The transverse-field Ising model on a hexagonal antiprism, at Γ = 0.5

With Pauli matrices on 12 sites, H = C − Γ Σ Xᵢ and C = Σ J ZᵢZⱼ over 24 bonds:
J = 1 on the path 1–2–…–12, 1–6, 1–7, 1–8, 2–8, 2–9, 3–9, 3–10, 4–10, 4–11, 5–11, 5–12, 6–12, 7–12
Bound the lowest energy E₀.

Bounds are rounded outwards (lower ones down, upper ones up), and the values g(b) are rounded down before they are summed. Errors come from the printed bounds.

C is least, −12, in 4 configurations, such as {1,3,5,7,9,11} down, which frustrates 1–7, 2–8, 3–9, 4–10, 5–11, 6–12. So −12 − 12×0.5 = −18 ≤ E₀ ≤ −12. Give each site half of its bonds' energy, of size at most ½Σ|J|. Xᵢ anticommutes with that, so E₀ ≥ −12×√(0.5² + 2²) ≥ −24.739. That ignores frustration. Sharing out only 0.15C, and bounding the rest by C's minimum, E₀ ≥ −0.85×12 − 12×√(0.5² + 0.3²) ≥ −17.198.

No off-diagonal element is positive, so E₀ ≥ min Hψ/ψ over configurations, for any ψ > 0 (Barta). Take ψ = r^(C/2) with r = 0.63. If flipping site i raises C by 2bᵢ, then Hψ/ψ = Σ g(bᵢ) with g(b) = −b/2 − 0.5×0.63ᵇ, which is at least −2.079 at b = 4, −1.199 at 2, −0.5 at 0, −0.26 at −2, −1.175 at −4. The worst configuration at each value of C:
C | configurations | down spins of the worst | Hψ/ψ
−12 | 4 | {1,3,5,7,9,11} | 12g(2) ≥ −14.388
−8 | 330 | {2,5,7,10} | 4g(4) + 8g(0) ≥ −12.316
−4 | 1212 | {2,4,7,9} | 2g(4) + 4g(2) + 2g(0) + 4g(−2) ≥ −10.994
0 | 1288 | {1,3,7,9} | 6g(2) + 2g(0) + 2g(−2) + 2g(−4) ≥ −11.064
4 | 828 | {1,5,7} | g(4) + 3g(2) + 2g(0) + 3g(−2) + 3g(−4) ≥ −10.981
8 | 276 | {2,7} | 2g(4) + 2g(0) + 4g(−2) + 4g(−4) ≥ −10.898
12 | 132 | {1,7} | 2g(2) + 2g(0) + 2g(−2) + 6g(−4) ≥ −10.968
16 | 24 | {1} | g(4) + 4g(−2) + 7g(−4) ≥ −11.344
24 | 2 | {} | 12g(−4) ≥ −14.1
So Barta's bound is E₀ ≥ −14.388.

The eigenvector certifies −12.78041 ≤ E₀ ≤ −12.78040. It has mean X ≈ 0.27, and weight ≈ 0.80 on the 4 minima of C. Optimized Barta and Rayleigh bounds, with sizes counted after symmetry, and errors from that upper end relative to the 0.7804 that it gains below −12:
  log ψ ∝ C (1 parameter): −14.373 (204%) and −12.267 (66%)
  a weight per bond (2 parameters): −13.593 (104%) and −12.496 (36%)
  + ZᵢZⱼ at distance 2 (4 parameters): −13.110 (42%) and −12.730 (6.5%)
  + all ZᵢZⱼ (6 parameters): −12.992 (27%) and −12.751 (3.8%)
  + any function of each bᵢ (8 parameters): −12.863 (11%) and −12.751 (3.8%)
Minimizing ⟨H⟩ subject only to ⟨O†O⟩ ≥ 0 needs no enumeration. It gives −13.200 (54%; 19 moments) with O spanned by 1 and single Paulis, −13.187 (52%; 43 moments) with bond ZZ too and −12.816 (4.6%; 289 moments, 1 s) with all bond strings.

The two simple lower bounds at other fields, each retuned, with wC shared out among the sites and the rest bounded by C's minimum:
Γ | w | anticommutation ≥ | r | Barta ≥ | E₀ ≤
0.25 | 0.05 | −14.64 | 0.535 | −12.86 | −12.18
1 | 0.3 | −22.40 | 0.73 | −18.40 | −15.91
3 | 0.85 | −43.18 | 0.869 | −39.19 | −37.64
10 | 1 | −122.38 | 0.9536 | −121.13 | −120.56